A massless particle in the sech well: local-energy bounds for a nonlocal operator

In the continuum in three dimensions (ħ = c = 1), H = |p| + V(r), where |p| = √(−∇²) and V = −30 sech(r). Bound the lowest level E for ℓ = 0, ℓ = 1 and ℓ = 3. Gaps are relative to the binding energy.

Bounds are rounded outwards (lower ones down, upper ones up). Gaps come from the printed numbers.

Dividing out r^ℓ turns each sector into the radial problem in D = 3 + 2ℓ dimensions. The kernel of |p| is negative off the diagonal, so Barta's inequality survives: E ≥ inf L, with L = V + (|p|ψ)/ψ, for any positive ψ. Take ψ = z^h Q(z), with z = a²/(a² + r²), h = (D + 1)/2 and a polynomial Q. Since z^h is the Poisson kernel, |p| acts on it by a derivative in a, and further derivatives give |p|z^(h+j) = z^h Tⱼ(z)/a, with T₀ = 2hz − 1 and Tⱼ₊₁ = Tⱼ + [Tⱼ/2 − (1 − z)(hTⱼ + zTⱼ′)]/(h + j). For each number of terms, a is chosen anew and linear programs choose Q, which is rounded to integers, and interval arithmetic proves each infimum. The tables show L at a few radii, the Ritz upper bound from the same functions, and the gap between the two bounds.

For ℓ = 0, D = 3, and the recursion starts with T₀ = −1 + 4z, T₁ = −1/4 − 2z + 6z², T₂ = −1/8 − z/2 − 3z² + 8z³ and T₃ = −5/64 − z/4 − 3z²/4 − 4z³ + 10z⁴.
- a = 0.5 and Q = 1 give L = V + (−2 + 8z) ≥ −24.89, tightest at r ≈ 0.37. This ψ has ⟨|p|⟩ = 3 and ⟨V⟩ ≈ −27.072.
- a = 0.6 and Q = 1 + 4z give L = V + (−10 − 20z + 120z²)/(3Q) ≥ −24.78, tightest at r ≈ 0.39.
- a = 0.8 and Q = 1 − 7z + 20z² give L = V + (−35 + 160z − 2040z² + 3200z³)/(16Q) ≥ −24.506, tightest at r ≈ 0.41.
- a = 0.8 and Q = 5 − 27z + 52z² − 16z³ give L = V + (−35 + 520z − 3060z² + 4800z³ − 1600z⁴)/(8Q) ≥ −24.442, tightest at r ≈ 0.34.
- a = 1 and Q = 446 − 4376z + 17968z² − 35073z³ + 34718z⁴ − 8861z⁵ give L ≥ −24.42132, tightest at r ≈ 1.3.
terms | L(0.06) | L(0.2) | L(0.4) | L(0.8) | L(2) | lower | upper | gap | lower bound's time
1 | −24.06 | −24.51 | −24.87 | −22.18 | −9.50 | −24.89 | −24.072 | 3.4% | 9 ms
2 | −24.04 | −24.40 | −24.77 | −22.66 | −10.69 | −24.78 | −24.397 | 1.6% | 0.1 s
3 | −24.276 | −24.378 | −24.505 | −24.056 | −14.50 | −24.506 | −24.4186 | 0.36% | 0.2 s
4 | −24.421 | −24.433 | −24.439 | −24.431 | −8.51 | −24.442 | −24.4186 | 0.096% | 0.2 s
6 | −24.42011 | −24.42076 | −24.42066 | −24.41371 | −15.45 | −24.42132 | −24.41979 | 0.0063% | 0.3 s
With up to eight terms Ritz reaches −24.41980, which leaves a gap of 0.0062% of the binding energy, itself about 24.4.

For ℓ = 1, D = 5, and the recursion starts with T₀ = −1 + 6z, T₁ = −1/6 − 2z + 8z², T₂ = −1/16 − 3z/8 − 3z² + 10z³ and T₃ = −1/32 − 3z/20 − 3z²/5 − 4z³ + 12z⁴.
- a = 0.6 and Q = 1 give L = V + (−5 + 30z)/3 ≥ −22.5, tightest at r ≈ 0.40. This ψ has ⟨|p|⟩ = 25/6 and ⟨V⟩ ≈ −25.770.
- a = 0.5 and Q = 7 − 4z give L = V + (−38 + 300z − 192z²)/(3Q) ≥ −22.4, tightest at r ≈ 0.44.
- a = 0.8 and Q = 1 − 8z + 32z² give L = V + (−25 + 150z − 2400z² + 4800z³)/(12Q) ≥ −22.18, tightest at r ≈ 0.49.
- a = 0.8 and Q = 29 − 181z + 388z² − 156z³ give L = V + (−2185 + 49668z − 302208z² + 540480z³ − 224640z⁴)/(96Q) ≥ −22.044, tightest at r ≈ 0 and 0.44.
- a = 1 and Q = 512 − 5477z + 24001z² − 51308z³ + 54945z⁴ − 16427z⁵ give L ≥ −22.02939, tightest at r ≈ 0, 0.41 and 0.76.
terms | L(0.08) | L(0.25) | L(0.5) | L(1) | L(2.5) | lower | upper | gap | lower bound's time
1 | −21.75 | −22.23 | −22.37 | −18.46 | −6.01 | −22.5 | −21.603 | 4.1% | 10 ms
2 | −22.16 | −22.15 | −22.34 | −18.67 | −6.19 | −22.4 | −21.880 | 2.4% | 0.1 s
3 | −21.62 | −21.90 | −22.18 | −20.86 | −9.26 | −22.18 | −22.025 | 0.70% | 0.2 s
4 | −22.039 | −22.032 | −22.041 | −21.879 | −4.73 | −22.044 | −22.0273 | 0.076% | 0.3 s
6 | −22.02921 | −22.02891 | −22.02917 | −22.0124 | −5.75 | −22.02939 | −22.028748 | 0.0029% | 0.4 s
With up to eight terms Ritz reaches −22.028760, which leaves a gap of 0.0029% of the binding energy, itself about 22.0.

For ℓ = 3, D = 9, and the recursion starts with T₀ = −1 + 10z, T₁ = −1/10 − 2z + 12z², T₂ = −1/40 − z/4 − 3z² + 14z³ and T₃ = −1/112 − z/14 − 3z²/7 − 4z³ + 16z⁴.
- a = 0.6 and Q = 1 give L = V + (−5 + 50z)/3 ≥ −18.65, tightest at r ≈ 0.61. This ψ has ⟨|p|⟩ = 15/2 and ⟨V⟩ ≈ −25.559.
- a = 0.6 and Q = 3 − 2z give L = V + (−14 + 170z − 120z²)/(3Q) ≥ −18.5, tightest at r ≈ 0.56.
- a = 1 and Q = 15 − 59z + 65z² give L = V + (−429 + 10070z − 36120z² + 36400z³)/(40Q) ≥ −18.251, tightest at r ≈ 0.37 and 0.82.
- a = 1 and Q = 5 − 11z − 28z² + 80z³ give L = V + (−137 + 2565z − 2880z² − 24920z³ + 44800z⁴)/(35Q) ≥ −18.198, tightest at r ≈ 0.54.
terms | L(0.12) | L(0.3) | L(0.6) | L(1.5) | L(3) | lower | upper | gap | lower bound's time
1 | −15.43 | −17.03 | −18.64 | −12.12 | −4.01 | −18.65 | −18.059 | 3.2% | 9 ms
2 | −17.86 | −17.94 | −18.47 | −11.88 | −3.85 | −18.5 | −18.059 | 2.4% | 0.2 s
3 | −18.203 | −18.244 | −18.216 | −10.17 | −2.33 | −18.251 | −18.1408 | 0.61% | 0.3 s
4 | −17.967 | −18.098 | −18.192 | −11.54 | −2.44 | −18.198 | −18.1688 | 0.16% | 0.3 s
With up to eight terms Ritz reaches −18.1691, which leaves a gap of 0.16% of the binding energy, itself about 18.2.

The step from ℓ = 0 to ℓ = 1 is between 2.3904 and 2.3926.